Ground state of 4 logarithmic charges on the interval (−1, 2) beside 3 fixed charges

4 classical unit charges move on the interval (−1, 2), with the pair energy −ln|x − x′|. Each also has the energy U(x) = −(1/2) ln|x + 1| − 5 ln|x| − ln|x − 2|, from a charge 1/2 fixed at −1, a charge 5 fixed at 0 and a charge 1 fixed at 2. Find the lowest energy E₀, and how many charges lie on each side of 0.

Bounds, including the cost of any other n, are rounded outwards (lower ones down, upper ones up). Gaps come from the printed bounds.

With the order fixed, and the number n of charges left of 0, every term is convex, so the energy lies above its tangent plane and a stationary point is that sector's minimum. Following Stieltjes, let y = Π(x − x_i). The force on x_i from the other mobile charges is y″/(2y′), and must equal U′ = −(1/2)/(x + 1) − 5/x − 1/(x − 2). So (x³ − x² − 2x)y″ + (13x² − 10x − 20)y′ vanishes at all 4 zeros of y, and is a multiple of y. The leading power fixes the factor as 64x + λ, with λ still free.

Moving 64xy to the left leaves a tridiagonal eigenvalue problem for λ:
1 ↦ −64x
x ↦ −51x² − 10x − 20
x² ↦ −36x³ − 22x² − 44x
x³ ↦ −19x⁴ − 36x³ − 72x²
x⁴ ↦ −52x⁴ − 104x³
The leading minors of λ minus this matrix, by the three-term recursion, are
λ
λ² + 10λ − 1280
λ³ + 32λ² − 3304λ − 28160
λ⁴ + 68λ³ − 4744λ² − 173024λ + 2304000
λ⁵ + 120λ⁴ − 3184λ³ − 482944λ² − 164544λ + 175452160

The last has 5 real roots. Each gives a y with a different n, as isolating its zeros in interval arithmetic shows, so every sector is covered. Σx and E use the unrounded zeros.
λ | Σx | zeros | n | E, at least
−110.603 | −3.084 | −0.977, −0.883, −0.721, −0.503 | 4 | 14.4729
−64.906 | −0.679 | −0.97, −0.845, −0.625, 1.761 | 3 | 3.3408
−22.175 | 1.57 | −0.958, −0.774, 1.461, 1.84 | 2 | −2.7611
18.679 | 3.72 | −0.928, 1.172, 1.598, 1.878 | 1 | −4.089396
59.004 | 5.842 | 0.924, 1.343, 1.675, 1.901 | 0 | −0.5116
Each sector attains its E, so −4.089396 ≤ E₀ ≤ −4.089395, with n = 1. Any other n costs at least 1.3 more. For n = 1, y ≈ x⁴ − 3.720x³ + 2.761x² + 3.049x − 3.265.

Cluster bounds, for comparison. Averaging over all subsets of m charges, E is 12/(m(m − 1)) times the mean energy of a subset in the weaker field tU, with t = (m − 1)/3. The same equation gives a subset's minimum. The last column is the gap per pair, relative to the unit coupling.
m | t | best positions | minimum | factor | lower bound | gap
2 | 1/3 | −0.927, 1.759 | −1.41956 | 6 | −8.518 | 74%
3 | 2/3 | −0.928, 1.351, 1.845 | −2.87533 | 2 | −5.751 | 28%